Which solvable potential comes closest to a Coulomb-plus-square-root potential for charmonium?

In the continuum in three dimensions, H = −0.625∇² + V(r), in GeV and GeV⁻¹, for two quarks of mass 1.6, with V(r) = −0.35/r + 0.7√r. With n radial nodes, bound the levels (n = 1, ℓ = 2), (n = 0, ℓ = 4), (n = 3, ℓ = 0) and (n = 0, ℓ = 6) by pointwise comparison with solvable potentials. Errors, in brackets, are relative to the kinetic energy.

Bounds are rounded outwards (lower ones down, upper ones up). Errors and the gap come from the printed numbers.

Let U be V plus the centrifugal term. If U − W ≥ c everywhere, min–max puts each level above c plus W's level, and U − W ≤ c puts it below. Each c is proved in interval arithmetic, for rounded parameters. Only some of the forms tried are listed. On each side the last is the best, leaving aside any that barely improves on a simpler one. Errors are measured from the middle of the node count's interval.

For n = 1, ℓ = 2, U = −0.35/r + 0.7√r + 3.75/r², and a validated node count gives 2.0634 < E < 2.0635, with a kinetic energy near 0.457.
- The Coulomb form, W = 0.625[s(s − 1)/r² − b/r], has the level 0.625[−b²/(2n + 2s)²]. With s = 3 and b = 6.58: W = 3.75/r² − 4.1125/r and U − W ≥ 2.3173, tightest at r ≈ 4.9. Adding 0.625[−(6.58/8)²] ≈ −0.4228 gives E ≥ 1.894 (37%).
- The Pöschl–Teller form, W = 0.625[α²s(s − 1)/sinh²(αr) − α²b(b + 1) sech²(αr)], has the level 0.625[−α²(b − s − 2n)²] if b > s + 2n. With α = 0.14, s = 2.6 and b = 10.5: W = 0.05096/sinh²(0.14r) − 1.4791875 sech²(0.14r) and U − W ≥ 2.4788, tightest at r ≈ 2.4 and 7.3. Adding 0.625[−(0.14·5.9)²] ≈ −0.4264 gives E ≥ 2.052 (2.5%).
- From below, the search found no gain from moving s away from 3 in the Coulomb form.
- The oscillator form, W = 0.625[s(s − 1)/r² + b²r²], has the level 0.625[b(4n + 2s + 1)]. With s = 3 and b = 0.136: W = 3.75/r² + 0.01156r² and U − W ≤ 1.2428, tightest at r ≈ 6.4. Adding 0.625[0.136·11] ≈ 0.9350 gives E ≤ 2.178 (25%).
- The trigonometric Rosen–Morse form, W = 0.625[s(s − 1)α²/sin²(αr) − bα cot(αr)], has the level 0.625[−b²/(2n + 2s)² + α²(n + s)²] inside a wall at π/α. With α = 0.18, s = 3.86 and b = 6.34: W = 0.2235519/sin²(0.18r) − 0.71325 cot(0.18r) and U − W ≤ 1.8624, tightest at r ≈ 2.5 and 7.5. Adding 0.625[0.8748² − (6.34/9.72)²] ≈ 0.2124 gives E ≤ 2.075 (2.5%).
- From above, the search found no gain from moving s away from 3 in the oscillator form.
The gap is 5.0%. This is how far the two best curves lie from U:
r | 1.8 | 2.9 | 6.5 | 8.2 | 9.9
probability inside r | 2% | 15% | 49% | 85% | 98%
Pöschl–Teller, below | 0.0267 | 0.0056 | 0.0037 | 0.0050 | 0.0398
trigonometric Rosen–Morse, above | 0.0421 | 0.0044 | 0.0043 | 0.0026 | 0.0437

For n = 0, ℓ = 4, U = −0.35/r + 0.7√r + 12.5/r², and a validated node count gives 2.13931 < E < 2.13932, with a kinetic energy near 0.464.
- Coulomb, with s = 5 and b = 8.56: W = 12.5/r² − 5.35/r and U − W ≥ 2.5477, tightest at r ≈ 5.9. Adding 0.625[−(8.56/10)²] ≈ −0.4580 gives E ≥ 2.089 (11%).
- Pöschl–Teller, with α = 0.11, s = 4.45 and b = 13.5: W = 0.11610328125/sinh²(0.11r) − 1.480359375 sech²(0.11r) and U − W ≥ 2.75624, tightest at r ≈ 7.6. Adding 0.625[−(0.11·9.05)²] ≈ −0.61939 gives E ≥ 2.1368 (0.54%).
- Oscillator, with s = 5 and b = 0.136: W = 12.5/r² + 0.01156r² and U − W ≤ 1.2428, tightest at r ≈ 6.4. Adding 0.625[0.136·11] ≈ 0.9350 gives E ≤ 2.178 (8.3%).
- Trigonometric Rosen–Morse, with α = 0.14, s = 6.2 and b = 9.76: W = 0.39494/sin²(0.14r) − 0.854 cot(0.14r) and U − W ≤ 2.05788, tightest at r ≈ 4.6. Adding 0.625[0.868² − (9.76/12.4)²] ≈ 0.08369 gives E ≤ 2.1416 (0.49%).

For n = 3, ℓ = 0, U = −0.35/r + 0.7√r, and a validated node count gives 2.2798 < E < 2.2799, with a kinetic energy near 0.506.
- Pöschl–Teller, with α = 0.18, s = 0.72 and b = 9.64: W = −0.0040824/sinh²(0.18r) − 2.0770344 sech²(0.18r) and U − W ≥ 2.3545, tightest at r ≈ 0.54 and 8.2. Adding 0.625[−(0.18·2.92)²] ≈ −0.1727 gives E ≥ 2.181 (20%).
- Oscillator, with s = 1 and b = 0.112: W = 0.00784r² and U − W ≤ 1.4347, tightest at r ≈ 8.2. Adding 0.625[0.112·15] ≈ 1.0500 gives E ≤ 2.485 (41%).
- Trigonometric Rosen–Morse, with α = 0.19, s = 1.99 and b = 4.57: W = 0.04445038125/sin²(0.19r) − 0.5426875 cot(0.19r) and U − W ≤ 1.9447, tightest at r ≈ 1.2 and 9.7. Adding 0.625[0.9481² − (4.57/9.98)²] ≈ 0.4308 gives E ≤ 2.376 (19%).

For n = 0, ℓ = 6, U = −0.35/r + 0.7√r + 26.25/r², and a validated node count gives 2.45401 < E < 2.45402, with a kinetic energy near 0.518.
- Coulomb, with s = 7 and b = 12.6: W = 26.25/r² − 7.875/r and U − W ≥ 2.9196, tightest at r ≈ 7.7. Adding 0.625[−(12.6/14)²] ≈ −0.5063 gives E ≥ 2.413 (7.9%).
- Pöschl–Teller, with α = 0.083, s = 6.27 and b = 19.2: W = 0.1422703363125/sinh²(0.083r) − 1.6698936 sech²(0.083r) and U − W ≥ 3.17264, tightest at r ≈ 6.2 and 9.6. Adding 0.625[−(0.083·12.93)²] ≈ −0.71984 gives E ≥ 2.4528 (0.23%).
- Oscillator, with s = 7 and b = 0.111: W = 26.25/r² + 0.007700625r² and U − W ≤ 1.4441, tightest at r ≈ 8.2. Adding 0.625[0.111·15] ≈ 1.0406 gives E ≤ 2.485 (6.0%).
- Trigonometric Rosen–Morse, with α = 0.1, s = 8.97 and b = 16.1: W = 0.446818125/sin²(0.1r) − 1.00625 cot(0.1r) and U − W ≤ 2.45642, tightest at r ≈ 11. Adding 0.625[0.897² − (16.1/17.94)²] ≈ −0.00049 gives E ≤ 2.4560 (0.38%).

By these comparisons, the step from (n = 1, ℓ = 2) up to (n = 0, ℓ = 4) is between 0.061 and 0.090, which proves their order.